Sturmian bounds for H₆⁵⁺ as a centred trigonal bipyramid

Nucleus 1 (charge 1) is at (0,0,0); nuclei 2–4 (charge 1) are at height z = 0, 3 from the z axis, at azimuths 0°, 120° and 240°; nucleus 5 (charge 1) is at (0,0,3.6); nucleus 6 (charge 1) is at (0,0,−3.6). They are held fixed. An electron in ℝ³, at distances r₁, …, r₆ from them, has H = −½Δ − 1/r₁ − … − 1/r₆ in atomic units. We enclose its ground energy E.

Bounds are rounded outwards (lower ones down, upper ones up), and the ratios Mv/v up for E's lower bound and down for its upper one. Gaps and percentages of −E come from the printed bounds.

The point group D₃h makes the sites within {2–4} and {5,6} equivalent. The table gives the distances Rᵢⱼ, the potential of the other charges Zⱼ, and ⟨H⟩ (rounded up) in each nucleus's own 1s orbital. Distances, overlaps and matrices are shown rounded, but used unrounded.
site | to 1 | to 2 | to 3 | to 4 | to 5 | to 6 | Σ Zⱼ/Rᵢⱼ | 1s energy
1 | 0 | 3 | 3 | 3 | 3.6 | 3.6 | 1.56 | −2.04
2 | 3 | 0 | 5.20 | 5.20 | 4.69 | 4.69 | 1.15 | −1.64
5 | 3.6 | 4.69 | 4.69 | 4.69 | 0 | 7.2 | 1.06 | −1.55
Site 1 gives E ≤ −2.04, and merging all 6 units of charge gives E ≥ −18.

In the inner product of −½Δ + k²/2, k/rᵢ = Σₙ Pᵢₙ/n, where Pᵢₙ projects on the n² Sturmians of shell n about site i (hydrogen orbitals, all with exponent k). So H ≥ −k²/2 exactly when K = Σ ZᵢPᵢₙ/n is at most k (Birman–Schwinger). Past shell N, replacing 1/n by 1/(N+1) raises K and gives a lower bound on E, while replacing it by 0 gives an upper bound. As Σₙ Pᵢₙ = 1, either leaves a finite matrix.

For N = 1, K ≤ 3 + ½Σ ZᵢPᵢ₁, and that sum's nonzero eigenvalues are those of Mᵢⱼ = S(Rᵢⱼ)Zⱼ, with the overlap S(R) = (1+kR)e^(−kR). For a positive v, the top one lies between the least and greatest (Mv)ᵢ/vᵢ (Collatz–Wielandt). At k = 3.55, S(3) = 0.00028 and the rest are under 0.0005. With v = 1 the greatest ratio is 1.001. So K ≤ 3 + 1.001/2 ≤ 3.55, and E ≥ −6.30125.
For the upper bound, K ≥ Σ ZᵢPᵢ₁. At k = 1.23, S(3) = 0.117, S(3.6) = 0.065, S(4.69) = 0.021, S(5.20) = 0.012 and S(7.2) = 0.0014. Here are M, with its columns summed over equivalent sites, and a v:
M | 1 | 2–4 | 5,6 | v | Mv/v
1 | 1 | 0.351 | 0.130 | 5 | 1.262
2 | 0.117 | 1.025 | 0.042 | 3 | 1.248
5 | 0.065 | 0.064 | 1.001 | 2 | 1.258
So K reaches 1.248 ≥ 1.23, and E ≤ −0.75645.

More shells, with k tuned, give these bounds in interval arithmetic. Only functions invariant under D₃h are needed, as the ground state is positive.
N | functions | tail 6/(N+1) | lower | upper | gap/(−E) | time
1 | 3 | 3 | −6.13 | −0.77 | 260% | 20 ms
2 | 8 | 2 | −3.57 | −1.04 | 123% | 20 ms
3 | 17 | 3/2 | −2.59 | −1.38 | 59% | 10 ms
4 | 31 | 6/5 | −2.22 | −1.70 | 25% | 20 ms
6 | 77 | 6/7 | −2.095 | −2.020 | 3.6% | 20 ms
8 | 155 | 2/3 | −2.076 | −2.044 | 1.6% | 40 ms
12 | 436 | 6/13 | −2.0666 | −2.0573 | 0.45% | 0.2 s
16 | 939 | 6/17 | −2.0646 | −2.0604 | 0.20% | 1.0 s
20 | 1727 | 2/7 | −2.0639 | −2.0615 | 0.12% | 3.0 s
From N = 12 to 20 the gap falls like N^−2.7. The upper bound passes site 1's −2.04 by N = 8. An uncertified Ritz calculation in 258 Gaussians gives −2.0629.

A cut only misprices the weight beyond it. Here, uncertified, are the N = 20 trial state's weights ⟨Pᵢₙ⟩ in percent, the Gaussians' ⟨1/rᵢ⟩ = −∂E/∂Zᵢ, and the same derivative of the N = 2 lower bound.
site | n=1 | 2 | 3 | 4 | 5 | 6 | 7 | n>7 | ⟨1/rᵢ⟩ | at N=2
1 | 59.7 | 29.0 | 7.6 | 2.1 | 0.8 | 0.3 | 0.1 | 0.4 | 0.986 | 1.78
2 | 2.5 | 6.5 | 18.6 | 32.7 | 26.0 | 7.1 | 1.5 | 5.1 | 0.345 | 1.16
5 | 0.6 | 2.2 | 9.2 | 24.7 | 33.6 | 18.4 | 3.8 | 7.5 | 0.278 | 0.900
So ⟨−½Δ⟩ ≈ −2.063 + 0.986 + 3×0.345 + 2×0.278 ≈ 0.51. Cutting only some sites from 12 shells to 2 drops the lower bound from −2.067 to −2.620 for {2–4} (27% of −E), −2.478 for {5,6} (20%) and −2.076 for {1} (0.44%).

Multiplying every length by t, at N = 12, with the nuclear repulsion U ≥ 3.552/t:
t | E | gap/(−E) | E + U at least
0.25 | [−5.7629, −5.7602] | 0.047% | 8.44
0.5 | [−3.4975, −3.4935] | 0.11% | 3.60
0.75 | [−2.5690, −2.5631] | 0.23% | 2.16
1 | [−2.0666, −2.0573] | 0.45% | 1.48
1.25 | [−1.757, −1.741] | 0.92% | 1.08
1.5 | [−1.550, −1.527] | 1.5% | 0.818
2 | [−1.298, −1.253] | 3.6% | 0.478